Weighted clusters for the spin-1/2 XXZ model in a field on a partly bond-decorated Shastry–Sutherland lattice, J = (1, 1), Δ = 0.5, h = 1.2

Spins 1/2 sit on the infinite Shastry–Sutherland lattice with an extra site on each bond of one kind. Its 2D cell has six sites (A1 to A4, B1, B2), and A2(0,1) is A2 shifted by (0,1) cells. Each cell's twelve bonds form two symmetry classes:
class 1, J₁ = 1: A1–A2, A1–A2(0,1), A1–A3, A1–A3(−1,0), A2–A4, A2–A4(−1,0), A3–A4, A3–A4(0,1) (original bonds, making a connected net)
class 2, J₂ = 1: A1–B1, A2–B2, A3–B2, A4–B1(1,−1) (making three-site paths)
H = Σ J (SˣᵢSˣⱼ + SʸᵢSʸⱼ + Δ SᶻᵢSᶻⱼ) − h Σ Sᶻᵢ counts each bond once, with Δ = 0.5, h = 1.2 and ħ = 1. Bound the ground-state energy per site, e.

Bounds are rounded outwards (lower ones down, upper ones up), and the levels in the term-by-term sum down. Unless stated otherwise, gaps and percentages come from the printed numbers.

Let t₁, t₂ be the means of ⟨SˣSˣ + SʸSʸ⟩ over each class, z₁, z₂ those of ⟨SᶻSᶻ⟩ over each class and m(A), m(B) those of ⟨Sᶻ⟩ over each letter's sites. Then e = (4/3)t₁ + (2/3)t₂ + (2/3)z₁ + (1/3)z₂ − 0.8 m(A) − 0.4 m(B). Let each bond take the field 0.24 |J| from an A site and 0.6 |J| from a B site. One bond splits by its total Sᶻ, with levels −0.625, 0.375, −0.115, 0.365 in class 1; −0.125 ± √0.2824, −0.295, 0.545 in class 2. Term by term, e ≥ −(4/3) × 0.625 − (2/3) × 0.6565 = −1.2710.

Any state bounds e from above. These repeat a unit along the given cell vectors, perhaps with commuting or disjoint gates on top, so that interval arithmetic can evaluate them on the infinite lattice.
optimized unit | repeated by | e ≤
six unentangled spins | (1,0) (0,1) | −0.6447
six spins with 12 commuting gates exp(−iθSᶻSᶻ), one a bond, in local axes | (1,0) (0,1) | −0.6983
one 12-site cluster | (1,0) (0,2) | −0.6851
one 12-site cluster joined by two 4-site and one 3-site gate | (1,0) (0,2) | −0.7037

For Anderson's cluster bound, spread one cell's total couplings, 8 for t₁, 4 for t₂, 4 for z₁, 2 for z₂, −4.8 for m(A) and −2.4 for m(B), over the matching terms in a cluster, to make an operator W. Averaged over its symmetry copies, ⟨W⟩ = 6e in the ground state, so e ≥ λ/6 for its lowest eigenvalue λ. The weights can be tuned, and other terms added with weights that cancel over equivalent places, since neither changes that average. These are six of 50 clusters tried with tuned weights, each the best trade-off of bound and simplicity in its size range, except V, picked as a weaker contrast:
I, a class-1 bond with three of its eight neighbours: A1, A2, B2, A3, A3(−1,0)
II, A1 with its five neighbours and one further site: A1, B1, A4(−1,1), A2(0,1), A3(−1,0), A2, A3
III, B1 with its two neighbours and six further sites: B1, A1, A4(−1,1), A2(0,1), A3(−1,0), A2, A3, A2(−1,1), A3(−1,1)
IV, A1 with its five neighbours and six further sites: A1, B1, A2, A3, B2, A4, A2(0,1), A3(−1,0), A4(−1,0), A4(0,1), A1(1,0), A1(0,−1)
V, a class-1 square with eight of its twelve neighbours: A1, A2, A4(−1,0), A3(−1,0), B1, B2, B1(0,−1), B2(−1,0), A3, A1(0,−1), A2(−1,0), A4(−1,1)
VI, a square with its eight neighbours and two further sites: A1, A2, B2, A3, A4, B1, A4(−1,1), A2(0,1), A3(−1,0), B1(1,−1), A4(−1,0), A4(0,1), A1(1,0), A1(0,−1)

The table has certified lower bounds on e, with the number of free weights in brackets. The gap is from a row's best bound to the best trial state's energy, relative to that energy's magnitude, 0.7037.
cluster | sites | bonds by class | equal weights | tuned weights | added pair terms | added three-site terms | gap | seconds
I | 5 | 3+2 | −0.8570 | −0.8300 (9) | none free | −0.8300 (15) | 18% | 0.1
II | 7 | 6+2 | −0.8949 | −0.7631 (9) | −0.7590 (11) | −0.7584 (23) | 7.8% | 0.3
III | 9 | 8+2 | −0.9100 | −0.7554 (4) | −0.7482 (6) | −0.7482 (9) | 6.3% | 1
IV | 12 | 12+3 | −0.8308 | −0.7377 (18) | −0.7325 (48) | not run | 4.1% | 9
V | 12 | 8+8 | −0.7821 | −0.7547 (5) | −0.7516 (9) | −0.7509 (37) | 6.7% | 5
VI | 14 | 14+5 | −0.8019 | −0.7341 (26) | −0.7287 (72) | not run | 3.6% | 60
On VI, tuned weights close 69% of the gap from −0.8019 and added pair terms 5.5%.

Number the sites of III from 1 to 9. Each row's terms share its weight evenly.
for | terms | equal weight | mean in a ground state of that W | tuned weight
t₁ | 2–4, 2–5, 3–4, 3–5 | 4 | −0.212 | 4.6
t₁ | 2–6, 2–7, 3–8, 3–9 | 4 | −0.190 | 3.4
t₂ | 1–2, 1–3 | 4 | −0.213 | 4
z₁ | 2–4, 2–5, 3–4, 3–5 | 2 | −0.132 | 1.9
z₁ | 2–6, 2–7, 3–8, 3–9 | 2 | −0.137 | 2.1
z₂ | 1–2, 1–3 | 2 | −0.135 | 2
m(A) | 2, 3 | −1.2 | −0.225 | −3.5
m(A) | 4, 5 | −1.2 | 0.386 | −0.8
m(A) | 6, 7, 8, 9 | −2.4 | 0.448 | −0.5
m(B) | 1 | −2.4 | 0.385 | −2.4
Equal weights let m(A) be −0.225 on site 2 but 0.448 on the equivalent site 6. Tuning gives these two terms the weights −1.8 and −0.13, and both means become 0.125 in a mixture of the tuned W's lowest states. For total Sᶻ = −1/2, 1/2, 3/2, 5/2, 7/2, W's lowest levels are −4.4022, −4.5302, −4.5327, −4.3828, −3.6651, and no other sector goes below the least of them. With these rounded weights, interval Cholesky factorization proves W ≥ −4.5328, so e ≥ −0.7555. The table's −0.7554 comes from a separate certificate, with the weights tuned to seven decimals.

That optimum still tells apart operators that the lattice makes equivalent. Added terms equalize the sets (a) and (b) in turn.
set | added terms | mean just before its turn | weight
(a) | SˣSˣ + SʸSʸ on 2–3 | 0.206 | −1.4
(a) | SˣSˣ + SʸSʸ on 6–7, 8–9 | 0.270 | 1.4
(b) | Sᶻ₂Sᶻ₃ | 0.006 | −0.4
(b) | Sᶻ₆Sᶻ₇, Sᶻ₈Sᶻ₉ | 0.022 | 0.4
The ten earlier weights are now 2.3, 5.7, 4, 3.9, 0.1, 2, −3.7, −0.8, −0.3, −2.4. With this rounding, W ≥ −4.4903, so e ≥ −0.7484, a gain of 0.0071. With unrounded weights, the two steps bring 88% and 12% of the gain. The table's −0.7482 comes from a separate certificate, with the weights tuned to seven decimals.

The best lower bound is the table's entry for VI with added pair terms, whose certificate isn't printed. So −0.7287 ≤ e ≤ −0.7037, which is 0.0590 to 0.0840 below the unentangled state's −0.6447. Diagonalizing 12 sites with periods (1,1) (1,−1) gives an uncertified −0.7336, which the lower bound rules out for the infinite lattice.
uncertified mean | optimum of cluster VI | best trial state | difference × coefficient in e
t₁ | −0.2582 | −0.2463 | 0.0159
t₂ | −0.2021 | −0.1904 | 0.0078
z₁ | −0.0329 | −0.0267 | 0.0041
z₂ | 0.0073 | 0.0155 | 0.0027
m(A) | 0.1139 | 0.1191 | −0.0042
m(B) | 0.3478 | 0.3511 | −0.0013
The last column adds up to 0.0250, which is cluster VI's gap.

Retuning cluster IV, without added terms, at other values of h gives these bounds, beside some of its uncertified means:
h | e ≥ | m(A) | m(B)
0.45 | −0.6364 | 0.04 | 0.15
0.7 | −0.6604 | 0.06 | 0.23
0.95 | −0.6938 | 0.08 | 0.29
1.45 | −0.7891 | 0.14 | 0.38
1.7 | −0.8488 | 0.18 | 0.41
2.2 | −0.9909 | 0.24 | 0.45
Used as a trial state at another h, the original ground state has energy e + (−(2/3)m(A) − (1/3)m(B))(h − 1.2), which can't be below that row's bound. Since e ≤ −0.7037, h = 2.2 gives (2/3)m(A) + (1/3)m(B) ≤ (−0.9909 + 0.7037)/(−1) ≤ 0.288 and h = 0.45 gives (2/3)m(A) + (1/3)m(B) ≥ (−0.6364 + 0.7037)/0.75 ≥ 0.089.